Local energies of the spin-1 Heisenberg comb with single-ion anisotropy

Each cell n ∈ ℤ has spins aₙ and bₙ of length 1 (ħ = 1), and

H = Σₙ [−aₙ·aₙ₊₁ + aₙ·bₙ − 0.25 [(aᶻₙ)² + (bᶻₙ)²]].

Bound the ground-state energy per cell, e, by Barta's inequality with Jastrow functions.

Bounds are rounded outwards (lower ones down, upper ones and ⟨H⟩ up), but values after ≈ are rounded to the nearest. Gaps come from the printed bounds.

Turning every aₙ by π about z leaves no positive off-diagonal element. The ground state is then nonnegative, so for any ψ > 0, e is an average of the local energy Hψ/ψ per cell over configurations, and at least its minimum. For spins of length s and z component m, put ψ = φ Π √binomial(2s, s + m). A step from m to m ± 1 then contributes s ∓ m in place of a square root. A pattern lists the sites in the order a₁, b₁, a₂, … and repeats. In patterns, +, 0 and − are m = 1, 0 and −1.

For φ = 1 the local energy is −0.5 on ++, −2.25 on +0, −4.5 on +−, −2 on 00, −3.375 on +0+− and −3.25 on +−00, and a search of all patterns finds nothing lower than −4.5.

For φ = Πₙ u^((aᶻₙ)²) v^((bᶻₙ)²), lowering aᶻₙ and raising aᶻₙ₊₁ multiplies φ by u^(−2aᶻₙ + 2aᶻₙ₊₁ + 2); lowering aᶻₙ and raising bᶻₙ, by u^(−2aᶻₙ + 1) v^(2bᶻₙ + 1) (with the values before the move).

pattern | local energy | at u = 16/15, v = 13/6
++ | −0.5 | −0.5000
+0 | −1.25 − u⁻¹v | −3.2813
+− | −2.5 − 2u⁻¹v⁻¹ | −3.3654
0+ | −0.25 − uv⁻¹ − u² | −1.8801
00 | −uv − u² | −3.4489
+−00 | −1.75 − u⁻¹v⁻¹ − 0.5uv | −3.3382

Each piece of the local energy depends on at most three consecutive spins, so a configuration is a path through overlapping words, and the lowest is a cycle. The table shows a few, including the lowest from a search of them all, the pattern 00, so e ≥ −776/225 ≈ −3.4489.

For φ = Πₙ u^((aᶻₙ)²) v^(aᶻₙbᶻₙ) w^((bᶻₙ)²) t^(bᶻₙaᶻₙ₊₁), lowering aᶻₙ and raising aᶻₙ₊₁ multiplies φ by u^(−2aᶻₙ + 2aᶻₙ₊₁ + 2) v^(−bᶻₙ + bᶻₙ₊₁) t^(−bᶻₙ₋₁ + bᶻₙ); lowering aᶻₙ and raising bᶻₙ, by u^(−2aᶻₙ + 1) v^(aᶻₙ − bᶻₙ − 1) w^(2bᶻₙ + 1) t^(−bᶻₙ₋₁ + aᶻₙ₊₁).

pattern | local energy | at u = 23/22, v = 14/23, w = 13/11, t = 4/5
++ | −0.5 | −0.5000
+0 | −1.25 − u⁻¹wt | −2.1543
+− | −2.5 − 2u⁻¹vw⁻¹t² | −3.130601
0+ | −0.25 − uw⁻¹t − u² | −2.0507
00 | −uv⁻¹w − u² | −3.1228
+−00 | −0.75 − u⁻¹vw⁻¹ − vt⁻¹ − 0.25(uv⁻¹wt⁻² + uv⁻¹wt²) | −3.1212

With words of five spins, the search finds no cycle below the pattern +−, so e ≥ −3.1307.

A matrix-product state of bond dimension 32 gives e ≤ −2.853. Each row below optimizes one factor for every product of z components of its type and of even degree. Distances count places in the order above. The factors printed above were simplified, so a row of the same type can do better. A gap is the distance to −2.853 as a fraction of that bound's depth below the infinite-temperature energy of −1/3.

products | factors | e ≥ | gap | some lowest patterns | ⟨H⟩ in ψ | time
one site | 2 | −3.373 | 21% | +0, +−, 00 | −2.087 | 0.01 s
pairs, distance ≤ 1 | 4 | −3.126 | 11% | +−, 00, −+ | −2.600 | 0.03 s
pairs, distance ≤ 2 | 6 | −3.047 | 7.7% | +−, 00, −+ | −2.522 | 0.05 s
pairs, distance ≤ 3 | 8 | −3.024 | 6.8% | +−, 00, −+ | −2.678 | 0.5 s
degree ≤ 4, distance ≤ 1 | 6 | −3.089 | 9.4% | +−, 00, −+ | −2.610 | 0.03 s
degree ≤ 4, distance ≤ 2 | 16 | −2.987 | 5.3% | +−, 00, −+ | −2.600 | 0.3 s

So local energies and that state give −2.987 ≤ e ≤ −2.853. The lower bound comes from the optimized factors of the row “degree ≤ 4, distance ≤ 2”, by a separate certificate that is not printed. For comparison, locally translation-invariant density matrices on six spins give e ≥ −2.910 (1 s), a gap of 0.057, which is 2.4 times narrower than the 0.134 of local energies. Altogether, with those density matrices, −2.910 ≤ e ≤ −2.853.